Closed-walk bounds for the Γ-matrix Kitaev model on the maple-leaf lattice, K = (2, 3, 3)

Spins 3/2, each with five anticommuting Hermitian matrices Γ that square to 1, sit on the infinite maple-leaf lattice (3⁴.6). Its 2D cell has six sites (A1 to A6), and A4(0,−1) is A4 shifted by (0,−1) cells. Each cell's 15 bonds form three symmetry classes:
class 1, K₁ = 2: A1–A2, A1–A5, A2–A5, A3–A4, A3–A6, A4–A6 (making triangles)
class 2, K₂ = 3: A1–A4(0,−1), A2–A6, A3–A5(−1,0) (making dimers)
class 3, K₃ = 3: A1–A3(1,0), A1–A6(0,−1), A2–A3, A2–A4(0,−1), A4–A5(−1,0), A5–A6 (making hexagons)
A site uses a different Γ for each of its bonds in H = Σ K ΓᵢΓⱼ. Bound the ground-state energy per site, e, without assuming a flux sector.

Bounds are rounded outwards (lower ones down, upper ones up), and any percentage after “over” down. Gaps come from the printed bounds.

Kitaev's mapping turns H into free Majorana fermions with conserved bond signs uᵢⱼ = −uⱼᵢ = ±1. For the best signs, e = −⟨|ε|⟩/2, averaged over the eigenvalues ε of Mᵢⱼ = iKuᵢⱼ. Row sums show |ε| ≤ 13. The moments μₙ = ⟨εⁿ⟩ count closed walks, and odd loops cancel against their reverses. Let w₁, w₂, w₃, w₄, w₅, w₆, w₇ be the mean product of iu around these loops, from −1 (π flux) to 1:
w₁: A1–A2–A6–A5, six squares a cell
w₂: A2–A3–A6–A5, three squares a cell
w₃: A1–A5–A6–A3–A2–A4(0,−1), six hexagons a cell
w₄: A1–A2–A3–A6–A5–A3(1,0), six hexagons a cell
w₅: A1–A3(1,0)–A5–A6–A2–A4(0,−1), two hexagons a cell
w₆: A1–A3(1,0)–A2(1,0)–A4(1,−1)–A5(0,−1)–A6(0,−1), one hexagon a cell
w₇: A1–A2–A3–A4–A6–A5, three hexagons a cell
With ΣK² = 35 at A1,
  μ₂ = 35
  μ₄ = 2175 + 288w₁ + 144w₂
  μ₆ = 159183 + 47520w₁ + 22680w₂ + 3888w₃ + 3888w₄ + 2916w₅ + 1458w₆ + 864w₇
  μ₈ = 12627711 + 5942592w₁ + 2791584w₂ + 813888w₃ + 813888w₄ + 559872w₅ + 303264w₆ + 203904w₇ + 733536v
where −1 ≤ v ≤ 1 averages the 105 further loops a cell that 8 steps can trace.

Cauchy–Schwarz gives e ≥ −√μ₂/2 ≥ −2.9581. An even polynomial that touches t = |ε| from above at 4 and 8 uses more:
  180224 + 19200t² − 192t⁴ + t⁶ − 110592t = (t − 4)²(t − 8)²(176 + 24t + t²) ≥ 0.
Averaging gives 110592⟨|ε|⟩ ≤ 593807 − 7776w₁ − 4968w₂ + 3888w₃ + 3888w₄ + 2916w₅ + 1458w₆ + 864w₇, which is at most 619565, at w₁ = −1, w₂ = −1, w₃ = 1, w₄ = 1, w₅ = 1, w₆ = 1 and w₇ = 1. So e ≥ −619565/221184 > −2.8012.

For a trial sector, take u = 1 along each bond as listed, but −1 on A1–A2, A3–A6 and A2–A4(0,−1), repeated in every cell. Then w₁ = −1, w₂ = −1, w₃ = 1, w₄ = 1, w₅ = 1, w₆ = 1 and w₇ = 1, and this sector has μ₄ = 1743 and μ₆ = 101997. Hölder's inequality gives e ≤ −√(μ₂³/μ₄)/2 ≤ −2.4798, and polynomials under |ε| of degree 8 and 60 give −2.7118 and −2.7871. An uncertified band sum is −2.7872.

Any even polynomial above |ε| on [0, 13] bounds e from below once every loop is given its worst flux. A linear program picks one of each degree, and Sturm's theorem checks it. The last two columns describe the uncertified optimum, and like the gap they use the loop relations.
degree | loop types | e ≥ | with loop relations | relative gap to −2.7871 | touches at t | w₁, w₂, w₃, w₄
2 | 0 | −2.9581 | −2.9581 | 6.1% | 5.9 | –
4 | 2 | −2.8940 | −2.8940 | 3.8% | 5.6, 13.0 | −1, −1
6 | 7 | −2.8011 | −2.8011 | 0.50% | 4.0, 7.9 | −1, −1, 1, 1
8 | 26 | −2.8011 | −2.7970 | 0.36% | 3.9, 7.8, 13.0 | −1, −1, 1, 1
10 | 188 | −2.8011 | −2.7887 | 0.057% | 3.5, 6.6, 8.5 | −1, −1, 1, 1
The 3666 loop relations at degree 10 are among the linear inequalities that follow when two loops' signs fix that of a third.

The best lower bound is the table's entry for degree 10 with loop relations, from a separate polynomial that isn't printed. So −2.7887 ≤ e ≤ −2.7871. At degree 10 with the loop relations, w₁ ≥ −0.97 would force e ≥ −2.7866, so over 98% of those squares have π flux; and w₂ ≥ −0.97 would force e ≥ −2.7867, so over 98% of those squares have π flux; and w₃ ≤ 0.97 would force e ≥ −2.7868, so over 98% of those hexagons have zero flux. Only w₁, w₂ and w₃ were tested in this way.